A spin glass with unequal bonds on the square lattice, repeating every 24 sites

The infinite square lattice consists of the integer points (x, y), with metric R² = x² + y². Spins σ = ±1 have H = −Σ J σσ′, with bonds on the pairs at R² = 1. The couplings have periods (6,0) and (0,4). Counting x from 0 along each row, the rows y = 0 to 3 of a cell are abcdef, ghijkl, mnopqr, stuvwx. Two letters name a bond, which may cross into the next cell. Unless listed, J = 1.

Sample 1: J = −1 on as, kl, ou; J = −2 on ci; J = 2 on bt, dj, fl, gh, mn, mr, rx, tu, wx; J = −3 on st; J = 3 on af, ag, cd, ef, gm, hn, ij, io, lr, ms, nt, pv, uv.
Sample 2: J = −1 on ag, as, bt, dv, fl, gh, kl, mr, sx, tu; J = −2 on ci, ew, qr, uv; J = 2 on ab, cd, gl, gm, hn, op; J = −3 on pv; J = 3 on cu, ef, qw, wx.
Sample 3: J = −1 on ag, bh, hi, ij, lr, st; J = 2 on fl, fx, gl, pv, rx; J = −3 on ef, jk, ms; J = 3 on as, kq, mr, op, pq.
Sample 4: J = −1 on gh, hi, no, qw; J = −2 on ab, hn, ij, pq; J = 2 on ag, bh, cd, dv, ef, gl, gm, mn, op; J = 3 on af, as, ek, fx, jk, jp, kq, ou, rx.

Bound each sample's ground-state energy per cell, E₀, over all configurations of the infinite lattice.

Per cell, E = −S + 2W, where S is the sum of the strengths |J|, and W is that sum over the broken (positive) terms. A loop with a negative product of J is frustrated: it must break a bond. If such loops are weighted so that those through each term add to at most its strength, their total weight is at most W. Those tried here repeat no letter, and loops must close in the infinite lattice.

Sample 1 has S = 86. Its shortest candidates have 4 terms (afxs, bcih, cdji, eflk, klrq, mnts, nout, opvu), and the best weights give W ≥ 7. Breaking as, ci, kl, mn, ou in every cell would pay for these, but gives abtsxf no break. Allowing up to 6 terms (32 candidates) gives 8.
The certificate puts weight 2 on cdji, mnts; 1 on afxs, klrq, opvu, ghntsm. So E₀ ≥ −86 + 2·8 = −70.
Setting σ = +1 on the whole cell breaks as, ci, kl, ou, st, so W = 8 and E₀ = −70. The shortest loops proved 88% of W.

Sample 2 has S = 68. Its shortest candidates have 4 terms (bcih, cdji, efxw, ghnm, glrm, nout, pqwv, qrxw), and the best weights give W ≥ 8. Breaking bc, dj, fx, gh, lr, no, pq, rx in every cell would pay for these, but gives abhnmg no break. Allowing up to 6 terms (32 candidates) gives 9.
The certificate puts weight 1 on bcih, cdji, efxw, ghnm, glrm, nout, pqwv, qrxw, afewxs. So E₀ ≥ −68 + 2·9 = −50.
Setting σ = +1 only on g, l, m, r, s, t, v breaks ci, ew, mn, mr, nt, rx, vw, so W = 9 and E₀ = −50. The shortest loops proved 89% of W. A ground state can break terms with spare strength only at zero density, and here these are ab, ag, bt, cd, cu, de, dv, ef, ek, fl, gl, hn, io, jk, jp, kl, kq, ms, op, pv, qr, qw, st, uv.

Sample 3 has S = 69. Its shortest candidates have 4 terms (abts, aflg, cdji, dekj, eflk, efxw, glrm, hion, ijpo, jkqp, klrq, mrxs), and the best weights give W ≥ 9. Breaking ab, af, cd, ek, ew, hi, jp, lr, sx in every cell would pay for these, but gives aghbts no break. Allowing up to 6 terms (34 candidates) gives 10.
The certificate puts weight 1 on abts, aflg, cdji, eflk, glrm, hion, jkqp, mrxs, defxwv, efxrqw. So E₀ ≥ −69 + 2·10 = −49.
Setting σ = +1 only on a, f, g, h, j, l, s breaks ab, ag, dj, fx, gm, hn, jp, kl, sx, so W = 10 and E₀ = −49. The shortest loops proved 90% of W. Strength is spare on as, bc, bh, cu, gh, jk, kq, mn, mr, ms, nt, op, ou, pq, pv, tu, uv.

Sample 4 has S = 79. Its shortest candidates have 4 terms (abts, bcih, cdji, hion, ijpo, jkqp, nout, qrxw), and the best weights give W ≥ 7.
The certificate puts weight 2 on jkqp; 1 on abts, cdji, ijpo, nout, qrxw. So E₀ ≥ −79 + 2·7 = −65.
Setting σ = +1 only on a, g, i, m, n, s, t, and reversing all spins with each step of (6,0), breaks bt, ci, io, pq, qw, tu, so W = 7 and E₀ = −65.

All this took 2 s.